A two-dimensional donor in a lens-shaped cavity and an electric field

Hard parabolas keep an electron to r + z < 2 and r − z < 3, with H = −½∇² − 1/r + z, in effective atomic units. Enclose E, the lowest level that is odd in y, in the continuum (y, z) plane.

Bounds are rounded outwards (lower ones down, upper ones up), as are the least and greatest ratios before they are added. Gaps come from the printed numbers.

The cavity runs from z = −1.5 to 1, so the free atom gives E ≥ −2/9 − 1.5.

With ξ = r + z, η = r − z and ψ = y f(ξ)g(η), r(H − ε)ψ/ψ = α(ξ) + β(η) − 1, where
  αf = −ξf″ − 1.5f′ + (0.25ξ² − ½εξ)f,
  βg = −ηg″ − 1.5g′ + (−0.25η² − ½εη)g.
For positive f and g that vanish at the wall, min α + min β ≥ 1 proves E ≥ ε, and max α + max β ≤ 1 proves E ≤ ε, since (H − ε)ψ/ψ then has one sign (Barta). Put ξ = 2t in f and η = 3t in g, with derivatives in t from now on. When a quotient's numerator and denominator are expanded in t^j(1 − t)^(n − j), it is a weighted mean of the ratios of their coefficients.

At ε = 0.9:
  αf = −½t f″ − 0.75f′ − (0.9t − t²)f, and a finite α needs f″(1) = −(3/2)f′(1),
  f = (1 − t)(23 − 11t − 3t² + 4t³ − t⁴) = 23 − 34t + 8t² + 7t³ − 5t⁴ + t⁵,
  α = (25.5 − 15.2t + 1.65t² + 5.45t³ − 6.6t⁴ + 4.9t⁵ − t⁶)/(23 − 11t − 3t² + 4t³ − t⁴),
  with ratios 25.5/23 ≈ 1.1087, 137.8/127 ≈ 1.0850, 308.15/287 ≈ 1.0737, 370.05/342 ≈ 1.0820, 250.15/228 ≈ 1.0971, 91.65/81 ≈ 1.1315, 14.7/12 ≈ 1.2250.
  βg = −(1/3)t g″ − 0.5g′ − (1.35t + 2.25t²)g, and a finite β needs g″(1) = −(3/2)g′(1),
  g = (1 − t)(3 + 2t + 2t² − 3t³) = 3 − t − 5t³ + 3t⁴,
  β = (0.5 − 3.55t + 8.55t² − 7.2t³ − 0.45t⁴ + 6.75t⁵)/(3 + 2t + 2t² − 3t³),
  with ratios 0.5/3 ≈ 0.1667, −1.05/17 ≈ −0.0618, −0.65/40 ≈ −0.0163, 2.15/45 ≈ 0.0478, −0.9/23 ≈ −0.0391, 4.6/4 ≈ 1.1500.
Since 1.073 − 0.062 > 1, E ≥ 0.9.

At ε = 1.2:
  αf = −½t f″ − 0.75f′ − (1.2t − t²)f,
  f = (1 − t)(22 − 9t − 3t² + 2t³) = 22 − 31t + 6t² + 5t³ − 2t⁴,
  α = (23.25 − 18.15t + 14.8t² − 5.4t³ − 5.4t⁴ + 2t⁵)/(22 − 9t − 3t² + 2t³),
  with ratios 23.25/22 ≈ 1.057, 98.1/101 ≈ 0.971, 174.7/181 ≈ 0.965, 162.6/159 ≈ 1.023, 71.85/69 ≈ 1.041, 11.1/12 ≈ 0.925.
  βg = −(1/3)t g″ − 0.5g′ − (1.8t + 2.25t²)g,
  g = (1 − t)(8 + 10t + t² − 3t³ − 8t⁴ + 4t⁵) = 8 + 2t − 9t² − 4t³ − 5t⁴ + 12t⁵ − 4t⁶,
  β = (−1 − 0.4t − 8t² + 33.7t³ − 48.85t⁴ + 21.15t⁵ + 10.8t⁶ − 9t⁷)/(8 + 10t + t² − 3t³ − 8t⁴ + 4t⁵),
  with ratios −1/8 ≈ −0.125, −7.4/66 ≈ −0.112, −31.4/229 ≈ −0.137, −47.3/432 ≈ −0.109, −37.05/470 ≈ −0.079, −30.2/290 ≈ −0.104, −8.05/93 ≈ −0.087, −1.6/12 ≈ −0.133.
Since 1.06 − 0.07 < 1, E ≤ 1.2.

Polynomials fitted to flatten α and β do better, and are checked exactly. Numerical solutions guide the fits and each ε. The ranges are taken at ε ≈ E, and gaps are relative to the rise 1.30 above the free level. Degree 2 gave no enclosure.
degree | range of α | range of β | lower | upper | relative gap | seconds
3 | 0.25 | 0.73 | 0.2 | 1.7 | 1.2 | 0.1
4 | 0.059 | 0.27 | 0.88 | 1.32 | 0.34 | 0.1
6 | 6.9e-4 | 0.0028 | 1.0769 | 1.0812 | 0.0033 | 0.1
8 | 7.0e-7 | 2.0e-4 | 1.07892 | 1.07917 | 1.9e-4 | 0.2
11 | 3.8e-10 | 2.5e-7 | 1.07904423 | 1.07904454 | 2.4e-7 | 0.2
15 | 3.8e-14 | 2.1e-11 | 1.079044388310 | 1.079044388338 | 2.2e-11 | 0.3
α and β approach the separation constants 1.041 and −0.041 (uncertified).

Varying the limit on r + z:
limit on r + z | lower | upper
1.4 | 1.78587 | 1.78588
1.8 | 1.25369 | 1.25370
2 | 1.07904 | 1.07905
2.8 | 0.69455 | 0.69456